Ground-state bootstrap of a double well coupled to three harmonic modes

On the whole of ℝ⁴, with ħ = 1, H = ½(p_x² + p_y² + p_z² + p_w²) + V and
  V = (x² − 1)² + 0.5(y − x)² + z² + x²z² + 3(w − z)².
Bound the ground energy E₀ on both sides.

Bounds, including derived ones, are rounded outwards (lower ones down, upper ones up). Widths and growth factors come from the printed numbers, and keep two significant digits.

Expanded, V = x⁴ + x²z² − 1.5x² − xy + 0.5y² + 4z² − 6zw + 3w² + 1. The ground state is invariant under (z, w) → (−z, −w) and (x, y) → (−x, −y). The partial derivatives of V are
  V_x = 4x³ + 2xz² − 3x − y
  V_y = −x + y
  V_z = 2x²z + 8z − 6w
  V_w = −6z + 6w
Stationarity, ⟨[H, O]⟩ = 0, gives
  O = xp_x: ⟨p_x²⟩ = 4⟨x⁴⟩ + 2⟨x²z²⟩ − 3⟨x²⟩ − ⟨xy⟩
  O = yp_y: ⟨p_y²⟩ = −⟨xy⟩ + ⟨y²⟩
  O = zp_z: ⟨p_z²⟩ = 2⟨x²z²⟩ + 8⟨z²⟩ − 6⟨zw⟩
  O = wp_w: ⟨p_w²⟩ = −6⟨zw⟩ + 6⟨w²⟩
  O = xp_y − yp_x: −4⟨x³y⟩ − 2⟨xyz²⟩ − ⟨x²⟩ + 4⟨xy⟩ + ⟨y²⟩ = 0
  O = zp_w − wp_z: −2⟨x²zw⟩ − 6⟨z²⟩ − 2⟨zw⟩ + 6⟨w²⟩ = 0
So E₀ = ⟨ε⟩, with ε = 3x⁴ + 3x²z² − 3x² − 2xy + y² + 8z² − 12zw + 6w² + 1.

Every state has ⟨O†O⟩ ≥ 0, and the ground state also has ⟨O†[H, O]⟩ ≥ 0, as O cannot lower its energy. For O = ∂_x + W, with a polynomial W, these are ⟨P⟩ ≥ 0 and ⟨N⟩ ≥ 0, where
  P = xV_x + W² − W_x, N = ½V_xx − 2WV_x + 0.5|∇W|², and likewise in the other variables.

From below:
  O = ∂_x + 0.9x − 0.6y: P₁ = 4x⁴ + 2x²z² − 2.19x² − 2.08xy + 0.36y² − 0.9
  O = ∂_y − 0.6x + 0.8y: P₂ = 0.36x² − 1.96xy + 1.64y² − 0.8
  O = ∂_z + 2.5z − 1.3w: P₃ = 2x²z² + 14.25z² − 12.5zw + 1.69w² − 2.5
  O = ∂_w − 1.3z + 2.1w: P₄ = 1.69z² − 11.46zw + 10.41w² − 2.1
  ε − 0.49P₁ − 0.5P₂ − 0.49P₃ − 0.48P₄ = 1.04x⁴ + 1.04x²z² − 2.1069x² − 0.0008xy + 0.0036y² + 0.2063z² − 0.3742zw + 0.1751w² + 4.074
This equals 2.97 + 1.04x²z² + Σ vᵀGv, where the positive pivots of G's Gaussian elimination show that it is a sum of squares:
  v = (x², 1), G = [1.04, −1.05595; −1.05595, 1.104], pivots ≈ 1.0, 0.032
  v = (y, x), G = [0.0036, −0.0004; −0.0004, 0.005], pivots ≈ 0.0036, 0.0050
  v = (w, z), G = [0.1751, −0.1871; −0.1871, 0.2063], pivots ≈ 0.18, 0.0064
Hence E₀ ≥ 2.97.

Give weight 1 to x and z and weight 2 to y, w and each momentum. Both conditions, for all O up to a total weight, and stationarity, for products of two such O, form a semidefinite program in the moments. Its least and greatest ⟨H⟩ bound E₀, and its duals are checked exactly. The width between the bounds is relative to the zero-point energy, E₀ − min V ≈ 3.92.

constraints | free moments | lower | upper | width | seconds
⟨V⟩ with position moments only | 9 | 0 | none | — | 0.07
weight 2, without ⟨O†[H, O]⟩ ≥ 0 | 9 | 3.06 | none | — | 0.1
weight 2 (12 operators) | 9 | 3.06 | 4.24 | 0.30 | 0.2
weight 3 (28 operators) | 35 | 3.888 | 4.10 | 0.054 | 0.3
weight 4 (72 operators) | 76 | 3.91718 | 3.9196 | 6.2×10⁻⁴ | 2
weight 5 (144 operators) | 220 | 3.917538 | 3.917568 | 7.7×10⁻⁶ | 43

Trial states give E₀ ≤ 4.35 (Hartree product) and E₀ ≤ 3.917550 (20 oscillator states a variable). The bootstrap's upper bound passes the first at weight 2.

With constraints left out at weight 4, each bound's distance from the opposite end of the best interval, [3.917538, 3.917550], grows by the factor in brackets:

restriction | lower | upper
no O above weight 2 mixes three variables | 3.91717 (×1.0) | 3.9201 (×1.2)
⟨O†O⟩ only without momenta | 3.06 (×2300) | 4.009 (×44)
⟨O†O⟩ only to weight 3 | 3.9151 (×6.6) | 3.985 (×33)
no O of weight 4 acts on x | 3.889 (×77) | 4.08 (×79)
no O of weight 4 acts on z | 3.9164 (×3.1) | 3.929 (×5.6)

The same constraints bound other means. The further columns are uncertified.

mean of | certified at weight 4 | a loose optimum at weight 2, without ⟨O†[H, O]⟩ ≥ 0 | Hartree product state
x² | [0.4955, 0.4991] | 1.04 | 0.43
y² | [0.7097, 0.7138] | 1.15 | 0.50
z² | [0.25338, 0.25371] | 0.30 | 0.17
w² | [0.32550, 0.32577] | 0.36 | 0.20
xy | [0.2669, 0.2709] | 0.75 | 0 within 10⁻⁴
zw | [0.14970, 0.14999] | 0.19 | 0 within 10⁻⁴
y²w² | [0.2282, 0.2295] | not fixed | 0.10
x⁴ | [0.5665, 0.5711] | 1.08 | 0.45
p_x² | [0.7422, 0.7481] | 0.45 | 0.65

The covariance of x and y is in [0.2669, 0.2709], so they are correlated. The variance of w is at least 0.325, so the dipole sum rule makes its polarizability at least 4 × 0.325² ≥ 0.422. The harmonic approximation min V + ½Σω, with min V ≈ 0 and ω ≈ 0.94, 1.29, 3.02, 3.78, gives 4.515, which is provably too high.